Low levels of a sum of two powers, bounded by tangent power laws

In the continuum in three dimensions, H = −∇² + V(r) (ħ = 1, mass ½), with V(r) = r² + 0.2√r. A level (n,ℓ) has n radial nodes and angular momentum ℓ. Bound (0,0), (0,1), (1,0), (1,1), (0,3), (2,0), (0,4), (2,1) and (3,0), with errors relative to each level's kinetic energy.

Bounds are rounded outwards (lower ones down, upper ones up). Errors and gaps come from the printed numbers.

Here V′ = 0.1/√r + 2r is positive, and V″ = 2 − 0.05/r^(3/2). If V is a convex function of h(r), each tangent c + a h lies below V and bounds every level from below, by min–max. Concavity gives upper bounds. Any contact radius t is valid. The tables round the best t, and give the tangent's a and c, the level in the potential a h, and the bound that results. Errors are measured from the middle of the node count's intervals, in the last table.

For h = −1/r, rV″ + 2V′ = 0.15/√r + 6r is positive, so V is convex in h. Then a = 0.1t^(3/2) + 2t³ and c = 0.3√t + 3t². The Coulomb levels give E ≥ c − 0.25a²/N², with N = n + ℓ + 1. This is best where t³V′ = 0.1t^(5/2) + 2t⁴ equals 2N².
level | N | t | a | c | level of a h | lower | error
(0,0) | 1 | 0.99 | 2.0391 | 3.2388 | −1.0395 | 2.19 | 66%
(0,1) | 2 | 1.4 | 5.654 | 6.235 | −1.998 | 4.23 | 40%
(1,0) | 2 | 1.4 | 5.654 | 6.235 | −1.998 | 4.23 | 86%
(1,1) | 3 | 1.72 | 10.402 | 9.269 | −3.006 | 6.26 | 66%
(0,3) | 4 | 1.99 | 16.042 | 12.304 | −4.021 | 8.28 | 22%
(2,0) | 3 | 1.72 | 10.402 | 9.269 | −3.006 | 6.26 | 91%
(0,4) | 5 | 2.2 | 21.6223 | 14.9650 | −4.6752 | 10.28 | 18%
(2,1) | 4 | 1.99 | 16.042 | 12.304 | −4.021 | 8.28 | 77%
(3,0) | 4 | 1.99 | 16.042 | 12.304 | −4.021 | 8.28 | 93%

For h = r², rV″ − V′ = −0.15/√r is negative, so V is concave in h. Then a = 0.05/t^(3/2) + 1 and c = 0.15√t. The oscillator gives E ≤ c + M√a, with M = 4n + 2ℓ + 3. This is best where t³V′ = 0.1t^(5/2) + 2t⁴ equals 0.5M².
level | M | t | a | c | level of a h | upper | error
(0,0) | 3 | 1.21 | 1.03757 | 0.1650 | 3.0558 | 3.221 | 0.92%
(0,1) | 5 | 1.57 | 1.025417 | 0.18795 | 5.06314 | 5.2511 | 0.38%
(1,0) | 7 | 1.86 | 1.019711 | 0.2046 | 7.0687 | 7.274 | 0.67%
(1,1) | 9 | 2.1 | 1.01643 | 0.217371 | 9.073634 | 9.292 | 0.44%
(0,3) | 9 | 2.1 | 1.01643 | 0.217371 | 9.073634 | 9.2911 | 0.14%
(2,0) | 11 | 2.3 | 1.014334 | 0.2275 | 11.0786 | 11.307 | 0.51%
(0,4) | 11 | 2.3 | 1.014334 | 0.22749 | 11.07856 | 11.3061 | 0.096%
(2,1) | 13 | 2.5 | 1.01265 | 0.2372 | 13.0820 | 13.320 | 0.38%
(3,0) | 15 | 2.7 | 1.01127 | 0.2465 | 15.0843 | 15.331 | 0.40%

For h = √r, rV″ + V′/2 = 3r is positive, so V is convex in h. Then a = 0.2 + 4t^(3/2) and c = −3t². By scaling, E ≥ c + ε a^(4/5), where ε is a node-count bound for −∇² + √r.
level | ε | t | a | c | level of a h | lower | error
(0,0) | 1.8333 | 1.13 | 5.005 | −3.831 | 6.649 | 2.81 | 26%
(0,1) | 2.3004 | 1.51 | 7.6221 | −6.840 | 11.681 | 4.84 | 16%
(1,0) | 2.5506 | 1.71 | 9.1445 | −8.7723 | 14.9820 | 6.20 | 30%
(1,1) | 2.8543 | 1.98 | 11.3444 | −11.761 | 19.922 | 8.16 | 25%
(0,3) | 2.9544 | 2.1 | 12.373 | −13.230 | 22.103 | 8.87 | 9.1%
(2,0) | 3.0511 | 2.1 | 12.373 | −13.230 | 22.826 | 9.59 | 31%
(0,4) | 3.2123 | 2.3 | 14.1525 | −15.8700 | 26.7598 | 10.88 | 7.6%
(2,1) | 3.2858 | 2.4 | 15.072 | −17.280 | 28.786 | 11.50 | 27%
(3,0) | 3.4521 | 2.5 | 16.011 | −18.750 | 31.741 | 12.99 | 31%

A validated node count gives the true levels. They are shown with the gap between the best bounds above, the uncertified kinetic energy and mean radius, and the local power 1 + rV″/V′ there:
level | E between | envelope gap | ⟨T⟩ | ⟨r⟩ | power
(0,0) | 3.2069 and 3.2070 | 27% | 1.53 | 1.12 | 1.94
(0,1) | 5.24159 and 5.24160 | 16% | 2.53 | 1.50 | 1.96
(1,0) | 7.2503 and 7.2504 | 30% | 3.53 | 1.69 | 1.97
(1,1) | 9.2719 and 9.2720 | 25% | 4.53 | 1.95 | 1.97
(0,3) | 9.28489 and 9.28490 | 9.3% | 4.54 | 2.06 | 1.98
(2,0) | 11.2790 and 11.2791 | 31% | 5.53 | 2.11 | 1.98
(0,4) | 11.30076 and 11.30077 | 7.7% | 5.54 | 2.28 | 1.98
(2,1) | 13.2949 and 13.2950 | 28% | 6.54 | 2.32 | 1.98
(3,0) | 15.3010 and 15.3011 | 31% | 7.54 | 2.46 | 1.98

Of the eight steps between these levels in order of energy, the envelopes prove (0,0) < (0,1), (0,1) < (1,0), (1,0) < (1,1), (0,3) < (2,0) and (0,4) < (2,1). Convexity in −1/r itself (Baumgartner–Grosse–Martin) puts (1,0) above (0,1), (2,0) above (1,1) and (3,0) above (2,1), in fact by 2.0, 2.0 and 2.0. Concavity in r² puts (1,1) below (0,3), in fact by 0.013.